Low levels of the Haken exciton potential, bounded by tangent power laws

In the continuum in three dimensions, H = −½∇² + V(r) in atomic units, with V(r) = −(1 + 0.25(e^(−2r) + e^(−4r)))/r. A level (n,ℓ) has n radial nodes and angular momentum ℓ. Bound (0,0), (0,1), (1,0), (1,1), (2,0), (1,2), (2,1), (1,3) and (3,0), with errors relative to each level's binding energy.

Bounds are rounded outwards (lower ones down, upper ones up). Errors and gaps come from the printed numbers.

Here V′ = 1/r² + 0.25(1 + 2r)e^(−2r)/r² + 0.25(1 + 4r)e^(−4r)/r² is positive, and V″ = −2/r³ − 0.5(1 + 2r + 2r²)e^(−2r)/r³ − 0.5(1 + 4r + 8r²)e^(−4r)/r³. If V is a convex function of h(r), each tangent c + a h lies below V and bounds every level from below, by min–max. Concavity gives upper bounds. Any contact radius t is valid. The tables round the best t, and give the tangent's a and c, the level in the potential a h, and the bound that results. Errors are measured from the middle of the node count's intervals, in the last table.

For h = −1/r, rV″ + 2V′ = −e^(−2r) − 4e^(−4r) is negative, so V is concave in h. Then a = 1 + (0.25 + 0.5t)e^(−2t) + (0.25 + t)e^(−4t) and c = 0.5e^(−2t) + e^(−4t). The Coulomb levels give E ≤ c − 0.5a²/N², with N = n + ℓ + 1. This is best where t³V′ = t + 0.25t(1 + 2t)e^(−2t) + 0.25t(1 + 4t)e^(−4t) equals N².
level | N | t | a | c | level of a h | upper | error
(0,0) | 1 | 0.87 | 1.1547 | 0.1186 | −0.6667 | −0.548 | 11%
(0,1) | 2 | 4 | 1.000755 | 0.000168 | −0.125189 | −0.12502 | 0.71%
(1,0) | 2 | 4 | 1.0008 | 0.0002 | −0.1252 | −0.125 | 8.5%
(1,1) | 3 | 9 | 1.0000 | 8×10⁻⁹ | −0.055556 | −0.05555 | 0.54%
(2,0) | 3 | 9 | 1.000 | 8×10⁻⁹ | −0.05556 | −0.0555 | 5.7%
(1,2) | 4 | 16 | 1.000000 | 6×10⁻¹⁵ | −0.03125000 | −0.0312499 | 0.013%
(2,1) | 4 | 16 | 1.0000 | 6×10⁻¹⁵ | −0.031250 | −0.03124 | 0.44%
(1,3) | 5 | 25 | 1.00000000 | 1×10⁻²² | −0.0200000000 | −0.019999999 | 0.00018%
(3,0) | 4 | 16 | 1.000 | 6×10⁻¹⁵ | −0.03125 | −0.0312 | 4.3%

For h = −1/r^(3/2), rV″ + 5V′/2 = 0.5/r² + (0.125/r² + 0.25/r − 1)e^(−2r) + (0.125/r² + 0.5/r − 4)e^(−4r) is positive, so V is convex in h. Then a = 2√t/3 + √t (1 + 2t)e^(−2t)/6 + √t (1 + 4t)e^(−4t)/6 and c = −1/(3t) + (4t − 1)e^(−2t)/(12t) + (8t − 1)e^(−4t)/(12t). By scaling, E ≥ c + 0.5ε(2a)⁴, where ε is a node-count bound for −∇² − 1/r^(3/2).
level | ε | t | a | c | level of a h | lower | error
(0,0) | −0.29863 | 0.56 | 0.62818 | −0.4799 | −0.3720 | −0.852 | 39%
(0,1) | −0.0026538 | 3.4 | 1.232 | −0.0977 | −0.0489 | −0.147 | 17%
(1,0) | −0.011156 | 2.1 | 0.98544 | −0.1542 | −0.0842 | −0.239 | 75%
(1,1) | −0.00043492 | 6.2 | 1.660 | −0.05376 | −0.02642 | −0.0802 | 44%
(2,0) | −0.0014003 | 4.2 | 1.367 | −0.07929 | −0.03912 | −0.1185 | 101%
(1,2) | −0.000055882 | 12.4 | 2.3476 | −0.02688 | −0.01358 | −0.0405 | 30%
(2,1) | −0.00011355 | 9.8 | 2.087 | −0.03401 | −0.01723 | −0.0513 | 63%
(1,3) | −0.000012278 | 20 | 2.981 | −0.01667 | −0.00776 | −0.0245 | 22%
(3,0) | −0.00030303 | 7 | 1.7638 | −0.04762 | −0.02346 | −0.0711 | 118%

From below, V ≥ −1.5/r gives E ≥ −1.125/N²: −1.125 for (0,0), −0.282 for (0,1), −0.282 for (1,0), −0.1250 for (1,1), −0.1250 for (2,0), −0.0704 for (1,2), −0.0704 for (2,1), −0.0450 for (1,3) and −0.0704 for (3,0).

A validated node count gives the true levels. They are shown with the gap between the best bounds above, the uncertified mean radius, and the local power 1 + rV″/V′ there:
level | E between | envelope gap | ⟨r⟩ | power
(0,0) | −0.6136 and −0.6135 | 50% | 1.26 | −1.16
(0,1) | −0.125913 and −0.125912 | 17% | 4.95 | −1.00
(1,0) | −0.1366 and −0.1365 | 83% | 5.51 | −1.00
(1,1) | −0.055854 and −0.055853 | 44% | 12.4 | −1.00
(2,0) | −0.05885 and −0.05884 | 107% | 12.8 | −1.00
(1,2) | −0.03125405 and −0.03125404 | 30% | 21.0 | −1.00
(2,1) | −0.031380 and −0.031379 | 64% | 22.9 | −1.00
(1,3) | −0.02000004 and −0.02000003 | 22% | 31.5 | −1.00
(3,0) | −0.03262 and −0.03261 | 120% | 23.0 | −1.00

Of the eight steps between these levels in order of energy, the envelopes prove (0,0) < (1,0), (0,1) < (2,0) and (1,2) < (1,3). Concavity in −1/r itself (Baumgartner–Grosse–Martin) puts (1,0) below (0,1), (2,0) below (1,1), (2,1) below (1,2) and (3,0) below (2,1), in fact by 0.011, 0.0030, 0.00013 and 0.0012.